An electron around a charged core in a spherical shell with a Robin wall: local-energy bounds

In effective atomic units, H = −½∇² − 8/r⁴ − 2/r acts in the 3D continuum region 2 < r < 4, with ψ = 0 at r = 2 and ∂ψ/∂r = −2ψ at r = 4. The core's polarizability is 16. Bound E, the lowest level with ℓ = 2, from both sides. Levels are counted within that sector.

Bounds, including intermediate ones, are rounded outwards (lower ones down, upper ones up). Gaps and shortfalls come from the printed numbers.

Since −8/r⁴ − 2/r ≥ −1.5, and the lowest level without it is at least 1.098, E ≥ −0.4020.

Put r = 2 + 2x and write the radial function as f(x)/r. On 0 < x < 1,
  Hf = [−(1 + 4x + 6x² + 4x³ + x⁴)f″ − (6 + 12x + 18x² + 8x³)f]/(8 + 32x + 48x² + 32x³ + 8x⁴).
The boundary conditions are f(0) = 0 and f′(1) = −(7/2)f(1). If f > 0 inside, E lies between the extremes of the local energy e = Hf/f (Barta). For e to stay finite, f needs f″(0) = 0.

For f = a₀ + a₁x + a₂x² + a₃x³ that means a₀ = 0, a₂ = 0 and 7a₀ + 9a₁ + 11a₂ + 13a₃ = 0, so f = 13x − 9x³ = x(13 − 9x²). Then e = (−6 + 15x + 36x² + 55x³ + 54x⁴ + 18x⁵)/(26 + 104x + 138x² + 32x³ − 82x⁴ − 72x⁵ − 18x⁶), which is least at x = 0 and greatest at x = 1, so −3/13 ≤ E ≤ 43/32.

Degree 5 allows:
  f = x(19 − 29x² + 16x³ − 2x⁴) = 19x − 29x³ + 16x⁴ − 2x⁵,
  f′ = 19 − 87x² + 64x³ − 10x⁴,
  f″ = −174x + 192x² − 40x³,
  (8 + 32x + 48x² + 32x³ + 8x⁴)·Hf = 60x + 276x² + 148x³ − 196x⁴ − 12x⁵ − 64x⁶ − 52x⁷ + 16x⁸,
  e = (15 + 69x + 37x² − 49x³ − 3x⁴ − 16x⁵ − 13x⁶ + 4x⁷)/(38 + 152x + 170x² − 48x³ − 186x⁴ − 56x⁵ + 46x⁶ + 16x⁷ − 4x⁸).
Expand both polynomials in x^j(1 − x)^(8 − j):
j | numerator | denominator | ratio
0 | 15 | 38 | 0.3947
1 | 189 | 456 | 0.4145
2 | 940 | 2298 | 0.4091
3 | 2462 | 6292 | 0.3913
4 | 3772 | 10104 | 0.3733
5 | 3477 | 9568 | 0.3634
6 | 1855 | 5088 | 0.3646
7 | 498 | 1344 | 0.3705
8 | 44 | 128 | 0.3438
The denominators are positive, so f has no other zero and e is a weighted mean of the ratios. Rows 8 and 1, rounded outwards, prove 0.3437 ≤ E ≤ 0.4145.

Degree 9 does better:
  f = x(355 − 531x² + 348x³ − 254x⁴ + 316x⁵ − 233x⁶ + 90x⁷ − 15x⁸) = 355x − 531x³ + 348x⁴ − 254x⁵ + 316x⁶ − 233x⁷ + 90x⁸ − 15x⁹,
  f′ = 355 − 1593x² + 1392x³ − 1270x⁴ + 1896x⁵ − 1631x⁶ + 720x⁷ − 135x⁸,
  f″ = −3186x + 4176x² − 5080x³ + 9480x⁴ − 9786x⁵ + 5040x⁶ − 1080x⁷,
  (8 + 32x + 48x² + 32x³ + 8x⁴)·Hf = 1056x + 4308x² + 4288x³ − 28x⁴ − 4266x⁵ − 7496x⁶ + 6190x⁷ + 2344x⁸ − 3218x⁹ − 296x¹⁰ + 630x¹¹ + 120x¹²,
  e = (528 + 2154x + 2144x² − 14x³ − 2133x⁴ − 3748x⁵ + 3095x⁶ + 1172x⁷ − 1609x⁸ − 148x⁹ + 315x¹⁰ + 60x¹¹)/(1420 + 5680x + 6396x² − 1424x³ − 6772x⁴ − 2944x⁵ + 1472x⁶ + 1544x⁷ − 172x⁸ − 544x⁹ + 148x¹⁰ + 120x¹¹ − 60x¹²).
Expand both polynomials in x^j(1 − x)^(12 − j):
j | numerator | denominator | ratio
0 | 528 | 1420 | 0.37183
1 | 8490 | 22720 | 0.37368
2 | 60686 | 162596 | 0.37323
3 | 256056 | 687336 | 0.37253
4 | 710991 | 1908332 | 0.37257
5 | 1364960 | 3658176 | 0.37313
6 | 1849219 | 4951032 | 0.37350
7 | 1773434 | 4750488 | 0.37332
8 | 1190842 | 3193584 | 0.37289
9 | 544082 | 1458880 | 0.37294
10 | 159224 | 426240 | 0.37355
11 | 26284 | 70528 | 0.37267
12 | 1816 | 4864 | 0.37336
Rows 0 and 1 prove 0.37183 ≤ E ≤ 0.37368.

The next level in the sector is Δ ≈ 2.69 higher. Polynomials fitted to flatten e about a numerical solution's energy, checked exactly, give:
degree | lower | upper | gap/Δ | seconds
5 | 0.361 | 0.383 | 0.0082 | 0.009
7 | 0.3706 | 0.3755 | 0.0018 | 0.01
9 | 0.37299 | 0.37320 | 7.8e-5 | 0.02
11 | 0.3730947 | 0.3730990 | 1.6e-6 | 0.02
14 | 0.373096799 | 0.373096885 | 3.2e-8 | 0.03

At E ≈ 0.3731 the eigenfunction's series begins x − 1.50x³ + x⁴ − 0.827x⁵, and f/355 begins x − 1.50x³ + 0.980x⁴ − 0.715x⁵. The printed f of degree 9 has ⟨r⟩ ≈ 3.188, against 3.188 for the eigenfunction (both uncertified). Its bounds are 6.9e-4 Δ apart, while its mean energy agrees with E to 1e-8 Δ. The comparison bound falls short of the best upper bound by 0.29 Δ (potential's minimum).

Local-energy bounds on the lowest level at four values of ℓ:
ℓ | lower | upper
0 | 0.0582 | 0.0583
1 | 0.1638 | 0.1639
2 | 0.3730 | 0.3731
3 | 0.6823 | 0.6824
So E lies above the lowest levels of ℓ = 0 and 1, and below every level of ℓ = 3.